Order of two Bloch levels at Γ in a hexagonal lattice with plane group p6

A particle in the infinite continuum has H = −∇² + V, with

V = 0.2 C₁ + 0.05 C₂
C₁ = cos x + cos y + cos(x − y)
C₂ = cos(3x − 2y) + cos(2x + y) + cos(x − 3y)

The coordinates are the phases bᵢ·r of the cell's reciprocal basis, so ∇² = ∂x² + ∂x∂y + ∂y², with energies in units of ħ²b₁²/2m. Reciprocal vectors G = (h, j) have integer entries, and |G|² = h² + hj + j².

At Bloch vector k = (0, 0), sector A is odd under (x, y) → (y, −x + y). Sector B is even under (y, −x + y). Bound their lowest levels, E_A and E_B, and Δ = E_B − E_A.

Bounds are rounded outwards (lower ones down, upper ones up). Percentages and bounds on Δ come from the printed numbers.

Term by term V ≥ −(0.2×3 + 0.05×3) = −0.75, and subdividing the cell proves V ≥ v = −0.376.

Sector A has symmetrized waves of kinetic energy 1, 3, 4, …, of which eleven are needed.

function | kinetic energy t | mean square
f₁ = sin x − sin y − sin(x − y) | 1 | 3/2
f₂ = sin(2x − y) − sin(x − 2y) − sin(x + y) | 3 | 3/2
f₃ = sin 2x − sin 2y − sin(2x − 2y) | 4 | 3/2
f₄ = sin(3x − y) − sin(2x − 3y) − sin(x + 2y) | 7 | 3/2
f₅ = sin(3x − 2y) − sin(2x + y) − sin(x − 3y) | 7 | 3/2
f₆ = sin 3x − sin 3y − sin(3x − 3y) | 9 | 3/2
f₇ = sin(4x − 2y) − sin(2x − 4y) − sin(2x + 2y) | 12 | 3/2
f₈ = sin(4x − y) − sin(3x − 4y) − sin(x + 3y) | 13 | 3/2
f₉ = sin(4x − 3y) − sin(3x + y) − sin(x − 4y) | 13 | 3/2
f₁₀ = sin(5x − 2y) − sin(3x − 5y) − sin(2x + 3y) | 19 | 3/2
f₁₁ = sin(5x − 4y) − sin(4x + y) − sin(x − 5y) | 21 | 3/2

C₁f₁ = −f₁ + (1/2) f₃
C₂f₁ = (1/2) f₂ + (1/2) f₃ − (1/2) f₄ − (1/2) f₆ + (1/2) f₇ − (1/2) f₉
Vf₁ = −0.2 f₁ + 0.025 f₂ + 0.125 f₃ − 0.025 f₄ − 0.025 f₆ + 0.025 f₇ − 0.025 f₉
C₁f₃ = (1/2) f₁ + (1/2) f₄ − (1/2) f₅ + (1/2) f₆
C₂f₃ = (1/2) f₁ + (1/2) f₂ − (1/2) f₆ − (1/2) f₈ + (1/2) f₁₀ − (1/2) f₁₁
Vf₃ = 0.125 f₁ + 0.025 f₂ + 0.1 f₄ − 0.1 f₅ + 0.075 f₆ − 0.025 f₈ + 0.025 f₁₀ − 0.025 f₁₁

So f₁ has energy θ = 1 − 0.2 = 0.8, and squared couplings (after normalization) w₂ = 0.025² = 0.000625, w₃ = 0.125² = 0.015625, w₄ = 0.025² = 0.000625, w₆ = 0.025² = 0.000625, w₇ = 0.025² = 0.000625 and w₉ = 0.025² = 0.000625. Orthogonal to f₁ and f₃, H ≥ t + v ≥ 3 − 0.376 = 2.624. So E = 0.7944 is a lower bound if the Schur complement of H − E on f₁ and f₃ is nonnegative. Each other function lowers that by at most the product of its couplings over t + v − E, which leaves 3/2 × [[a, b], [b, c]], with
a = 0.0056 − 0.000625/1.8296 − 0.000625/5.8296 − 0.000625/7.8296 − 0.000625/10.8296 − 0.000625/11.8296 ≥ 0.00496
c = 3.2056 − 0.000625/1.8296 − 0.02/5.8296 − 0.005625/7.8296 − 0.000625/11.8296 − 0.000625/17.8296 − 0.000625/19.8296 ≥ 3.20098
|b| = |0.125 − 0.000625/1.8296 + 0.0025/5.8296 + 0.001875/7.8296| ≤ 0.12533
As a > 0 and ac ≥ b², E_A ≥ 0.7944. From above, f₁ + u f₃ has energy (0.8 + 0.25 u + 4 u²)/(1 + u²), and u = −0.039 gives E_A ≤ 0.7952.

Sector B starts at t = 0, 1, 3, …, of which nine are needed.

function | t | mean square
g₁ = 1 | 0 | 1
g₂ = cos x + cos y + cos(x − y) | 1 | 3/2
g₃ = cos(2x − y) + cos(x − 2y) + cos(x + y) | 3 | 3/2
g₄ = cos 2x + cos 2y + cos(2x − 2y) | 4 | 3/2
g₅ = cos(3x − y) + cos(2x − 3y) + cos(x + 2y) | 7 | 3/2
g₆ = cos(3x − 2y) + cos(2x + y) + cos(x − 3y) | 7 | 3/2
g₇ = cos 3x + cos 3y + cos(3x − 3y) | 9 | 3/2
g₈ = cos(4x − 2y) + cos(2x − 4y) + cos(2x + 2y) | 12 | 3/2
g₉ = cos(4x − 3y) + cos(3x + y) + cos(x − 4y) | 13 | 3/2

C₁g₁ = g₂
C₂g₁ = g₆
Vg₁ = 0.2 g₂ + 0.05 g₆
C₁g₂ = (3/2) g₁ + g₂ + g₃ + (1/2) g₄
C₂g₂ = (1/2) g₃ + (1/2) g₄ + (1/2) g₅ + (1/2) g₇ + (1/2) g₈ + (1/2) g₉
Vg₂ = 0.3 g₁ + 0.2 g₂ + 0.225 g₃ + 0.125 g₄ + 0.025 g₅ + 0.025 g₇ + 0.025 g₈ + 0.025 g₉

Here θ = 0, and w₂ = 0.2²×(3/2) = 0.06 and w₆ = 0.05²×(3/2) = 0.00375. Keeping g₁ and g₂, with E = −0.0496 below 3 − 0.376:
a = 0.0496 − 0.00375/6.6736 ≥ 0.04903
c = 1.8744 − 0.0759375/2.6736 − 0.0234375/3.6736 − 0.0009375/6.6736 − 0.0009375/8.6736 − 0.0009375/11.6736 − 0.0009375/12.6736 ≥ 1.83921
b = 0.3
As a > 0 and ac ≥ b², E_B ≥ −0.0496. From above, g₁ + u g₂ has energy (0.6 u + 1.8 u²)/(1 + 1.5 u²), and u = −0.16 gives E_B ≤ −0.0480.

So far −0.8448 ≤ Δ ≤ −0.8424, which already puts B lower. Now let P project on a sector's n functions of least kinetic energy, listed above or not. Ritz's upper bound ignores the rest. Schur's lower bound keeps the couplings to them, but lowers V to −0.376 among them. Aronszajn's lowers W = V + 0.376 ≥ 0 to WP(PWP)⁻¹PW, and also bounds the second level, which Temple's inequality needs.

sector | n | Ritz (upper) | Schur | Aronszajn | Temple | (upper − best lower)/splitting | time
A | 1 | 0.8000 | 0.7938 | 0.7940 | 0.7897 | 0.71% | 3 ms
A | 3 | 0.79487 | 0.79450 | 0.79450 | 0.79353 | 0.044% | 3 ms
A | 7 | 0.794571 | 0.794515 | 0.794516 | 0.794273 | 0.0065% | 3 ms
A | 16 | 0.79451741 | 0.79451740 | 0.79451740 | 0.79451738 | 1.2×10⁻⁶% | 3 ms
B | 1 | 0.000 | −0.086 | −0.071 | −0.075 | 8.4% | 3 ms
B | 3 | −0.04869 | −0.04940 | −0.04940 | −0.05211 | 0.084% | 3 ms
B | 7 | −0.0493546 | −0.0493601 | −0.0493600 | −0.0494066 | 0.00064% | 3 ms

Hence −0.84387741 ≤ Δ ≤ −0.84387200, and B is lower. Among all the levels at this k (uncertified), E_A is band 2 and E_B is band 1.

First-order perturbation theory gives Δ = −0.8. Second order gives 0.8 − 0.000625/2 − 0.015625/3 − 0.000625/6 − 0.000625/8 − 0.000625/11 − 0.000625/12 ≈ 0.79419 for A, which is provably too low, by about 0.039% of |Δ|. For B it gives 0 − 0.06/1 − 0.00375/7 ≈ −0.06054, which is provably too low, by about 1.3% of |Δ|.

Against E_A ≈ 0.79451740, at n = 7 the Ritz value, 0.79457091, is 0.00005351 too high and the Schur bound, 0.79451572, is 0.00000168 too low. The omitted part of the state has mean kinetic energy 13.01 and mean potential −0.01 (uncertified), where the bound assumes −0.376. Giving every omitted function the least of their kinetic energies, 13, makes the Schur bound 0.79451563, which multiplies its error by 1.1. Using the floor −0.75 instead makes the Schur bound 0.79451392, which multiplies its error by 2.1.